Seven s and d bosons between the U(5), O(6) and SU(3) limits: the lowest L = 6 level

In the interacting boson model of a nucleus, seven bosons occupy one s and five d states. With n_d the number of d bosons, d̃_m = (−1)^m d_(−m) and T_k = [d† × d̃] coupled to rank k,
H = 14 n_d − Q·Q, Q = d†s + s†d̃ − 0.6 (√7/2) T₂,
in units of the quadrupole strength. Bound E, the lowest energy with angular momentum L = 6.

After allowing for any numerical error, bounds are rounded outwards (lower ones down, upper ones up), and gaps come from the printed numbers. In the pair matrices, diagonal elements are rounded down, and the others away from zero.

Q = 0.4 Q′ + 0.6 Q″ mixes generators of O(6) and SU(3), so Q·Q = 0.4 Q′·Q′ + 0.6 Q″·Q″ − 0.42 T₂·T₂. In the labels σ of O(6) and τ of O(5), Q′·Q′ = σ(σ + 4) − τ(τ + 3), while Q″·Q″ = C/2 − 3L(L + 1)/8 with the SU(3) Casimir C = λ² + μ² + λμ + 3λ + 3μ, and T₂·T₂ = [4n_d(n_d + 5) − 4τ(τ + 3) + L(L + 1)]/14. So at L = 6, H = f − 0.4 σ(σ + 4) − 0.3 C, with f = 14.6 n_d + 0.12 n_d² + 0.28 τ(τ + 3) + 10.71, and E is at least the sum of the parts' minima. This L allows τ = 3, 4, 5, 6, 7 with n_d = τ, τ + 2, …, and f is least at n_d = 3, τ = 3. With σ ≤ 7 and C ≤ 14·17 (at λ = 14, μ = 0), E ≥ 60.63 − 30.8 − 71.4 ≥ −41.57. The first two parts both conserve τ, and together are tridiagonal in n_d, since σ(σ + 4) = 7·11 − P†P with P = d̃·d̃ − s². At τ = 3 the diagonal is (34.63, 70.55, 113.83) and the off-diagonal −0.4·(√264, √104), with no eigenvalue below 33.48. Next, τ = 4 has none below 49.84, τ = 5 none below 67.68 and τ = 6 none below 86.95, nor does the remaining τ. So E ≥ 33.48 − 71.4 ≥ −37.92.

H is also a sum over 21 pairs, once one-body terms are shared among 6 partners. On the pair states (s², d²) of spin 0, (sd, d²) of spin 2 and d² of spin 4, the pair Hamiltonian, rounded so that its lowest eigenvalues can only fall, is [−1.6667, −4.4722; −4.4722, 2.8633], [−0.7717, 2.245; 2.245, 4.3933] and 3.7633, with lowest eigenvalues ≥ −4.4148, −1.6111 and 3.7633. So E ≥ 21·(−4.4148) ≥ −92.72. Fixing ⟨L·L⟩ = 42 gives −37.99. That optimum is no state, since its unrounded moments give ⟨|d†s − s†d̃|²⟩ ≈ −17.

Squares of one-body operators can't be negative, so they can be subtracted from H first, as can any multiple of L·L − 42, which vanishes in this sector. The best choice, rounded, is O₁†·O₁ + 0.64 (L·L − 42), with O₁ = −0.4 d†s + 0.7 s†d̃ + 0.1 (√7/2) T₂. The pair matrices become [−0.6534, −3.22; −3.22, 10.3391], [−0.9996, 2.1889; 2.1889, 8.0716] and −1.5359, with lowest eigenvalues ≥ −1.5272, −1.5002 and −1.5359. So E ≥ 21·(−1.5359) ≥ −32.26. Unrounded, the bound is −31.90. Reoptimized, it falls to −37.99 without the squares of rank 2, while any other one kind can be left out to these digits.

The lowest L = 6 states of the three symmetry limits, and diagonalization (31 states), give upper bounds. The relaxations' moments are uncertified.
source | bound on E | ⟨n_d⟩ | ⟨n_d²⟩ | ⟨Q·Q⟩
U(5) vibrator | ≤ −7.96 | 3.00 | 9.00 | 49.97
O(6) γ-soft rotor | ≤ −11.24 | 3.75 | 15.11 | 63.74
SU(3) rotor | ≤ −9.45 | 4.85 | 24.72 | 77.30
diagonalization | ≤ −22.85 | 3.62 | 13.89 | 73.61
with squares (30 ms) | ≥ −31.90 | 2.64 | 14.13 | 68.84
pairs and L·L (20 ms) | ≥ −37.99 | 2.47 | 17.27 | 72.53
So −31.90 ≤ E ≤ −22.85, with the lower bound from the unrounded squares, which aren't printed. Relative to the quadrupole energy 73.61, the gaps are 25% for the separate Casimirs, 20% for the tridiagonal bound, 21% for pairs with ⟨L·L⟩ fixed and 12% with squares. Those last two fix only the mean of L·L, and mixing 1/5 of the true L = 14 level into the L = 0 one meets that at the energy (1/5)·79.03 + (4/5)·(−57.12) ≈ −29.89, which no positivity condition could exclude.

Two lower bounds and the upper bound, for even L up to 8:
L | tridiagonal | with squares | E ≤
0 | −87.99 | −58.59 | −57.12
2 | −75.09 | −54.80 | −50.52
4 | −58.35 | −45.91 | −38.90
6 | −37.92 | −31.90 | −22.85
8 | −13.91 | −12.76 | −2.80
E(2) − E(0) lies between 2.32 and 8.07, and the ratio [E(4) − E(0)]/[E(2) − E(0)] between 1.57 and 7.86.